Consistent marginals for the spin-1 XY two-sublattice chain with a staggered field along z

Each cell n ∈ ℤ has spins aₙ and bₙ of length 1 (ħ = 1), and

H = Σₙ [−aˣₙbˣₙ − bˣₙaˣₙ₊₁ − 0.75 (aʸₙbʸₙ + bʸₙaʸₙ₊₁) + 0.5 aᶻₙ − 0.5 bᶻₙ].

Bound the ground-state energy per cell, e, by requiring a cluster's density matrix to look translation invariant.

Gaps and percentages come from the printed, rounded numbers, unless stated otherwise.

On the consecutive sites a₁, b₁, a₂, b₂ (written a₁…b₂), sharing each term equally among its copies gives

K = −(1/2) (aˣ₁bˣ₁ + aˣ₂bˣ₂) − bˣ₁aˣ₂ − (3/8) (aʸ₁bʸ₁ + aʸ₂bʸ₂) − (3/4) bʸ₁aʸ₂ + (1/4) (aᶻ₁ + aᶻ₂) − (1/4) (bᶻ₁ + bᶻ₂),

whose translates add up to H. The sectors of K begin at −2.36524 for even parity of the number of steps down from all spins up and −2.293 for odd. So e ≥ −2.3653 (bounds are verified and rounded outwards). Averaged over translations, the true state has the same reduced density matrix (marginal) on a₁b₁ and a₂b₂, and minimizing ⟨K⟩ under that condition raises the bound to −2.2984. To see what matters, each row below requires one more operator to have the same mean on all its copies in the cluster. Each was picked for its gain and simplicity, from up to 13 tried at that step.

operator | copies' means in the previous optimal density matrix | e ≥ | part of the full gain so far | lost if only this row is dropped (from unrounded values)
aᶻₙ | −0.59, −0.26 | −2.3347 | 46% | 40%
bᶻₙ | 0.23, 0.56 | −2.3071 | 87% | 40%
(aˣₙ)² | 0.893, 0.854 | −2.3034 | 93% | 6%
(bˣₙ)² | 0.849, 0.892 | −2.2994 | 99% | 6%

The multipliers of these conditions add terms that cancel between translates. Rounded, they give the certificate

K′ = −0.5 aˣ₁bˣ₁ − 0.5 aˣ₂bˣ₂ − bˣ₁aˣ₂ − 0.375 aʸ₁bʸ₁ − 0.375 aʸ₂bʸ₂ − 0.75 bʸ₁aʸ₂ + 0.05 aᶻ₁ + 0.45 aᶻ₂ − 0.45 bᶻ₁ − 0.05 bᶻ₂ + 0.15 (aˣ₁)² − 0.15 (aˣ₂)² − 0.15 (bˣ₁)² + 0.15 (bˣ₂)².

The sectors of K′ begin at −2.29951 for even parity and −2.269 for odd. So e ≥ −2.2996. The last row's −2.2994 uses the multipliers before rounding, and the full −2.2984 uses all the conditions, in separate certificates.

Matrix-product states of bond dimension χ give e ≤ −2.248 (χ = 2) and −2.252 (χ = 4 to 32). The best product state found has −2.125, so the correlation energy is about 0.127. The table's three lower bounds impose no condition, equal means for the terms of H, and equal marginals. The gap from the third to −2.252 is given relative to the correlation energy.

best cluster tried of each length | states | no condition | terms of H | marginals | gap | time
a₁b₁a₂ | 27 | −2.341 | −2.341 | −2.341 | 70% | 0.4 s
a₁…b₂ | 81 | −2.3653 | −2.3071 | −2.2984 | 37% | 0.06 s
a₁…a₃ | 243 | −2.306 | −2.270 | −2.266 | 11% | 0.5 s

Hence −2.266 ≤ e ≤ −2.252. The lower bound comes from the marginals on a₁…a₃, by a separate certificate that is not printed. On a₁…a₃, operators outside H close 22% of the gap left at −2.270.

uncertified mean | optimum on 4 spins | on 5 | trial state
aˣₙbˣₙ | 0.766 | 0.806 | 0.841
bˣₙaˣₙ₊₁ | 0.766 | 0.806 | 0.841
aʸₙbʸₙ | 0.292 | 0.229 | 0.185
bʸₙaʸₙ₊₁ | 0.292 | 0.229 | 0.185
aᶻₙ | −0.327 | −0.316 | −0.294
bᶻₙ | 0.327 | 0.304 | 0.294
(aˣₙ)² | 0.858 | 0.884 | 0.905
(bˣₙ)² | 0.858 | 0.884 | 0.905

The optimum has entropy under 0.01 bits on a₁…b₂ but 1.43 on a₁b₁, a drop that no translation-invariant state can have. On a₁…a₃ the drop is 0.41 bits.

With coefficient g on O = −aᶻₙ + bᶻₙ, equal marginals within a₁…a₃ and freshly optimized trial states with χ ≤ 16 give:

g | e ≥ | e ≤ | product state | gap | ⟨O⟩ at the optimum | in the trial state
−0.25 | −2.1530 | −2.1433 | −2.0313 | 8.7% | 0.289 | 0.289
−0.5 | −2.266 | −2.252 | −2.125 | 11% | 0.620 | 0.587
−0.75 | −2.466 | −2.439 | −2.281 | 17% | 0.976 | 0.915
−1 | −2.752 | −2.722 | −2.500 | 14% | 1.297 | 1.344
−1.5 | −3.5058 | −3.4961 | −3.1250 | 2.6% | 1.665 | 1.687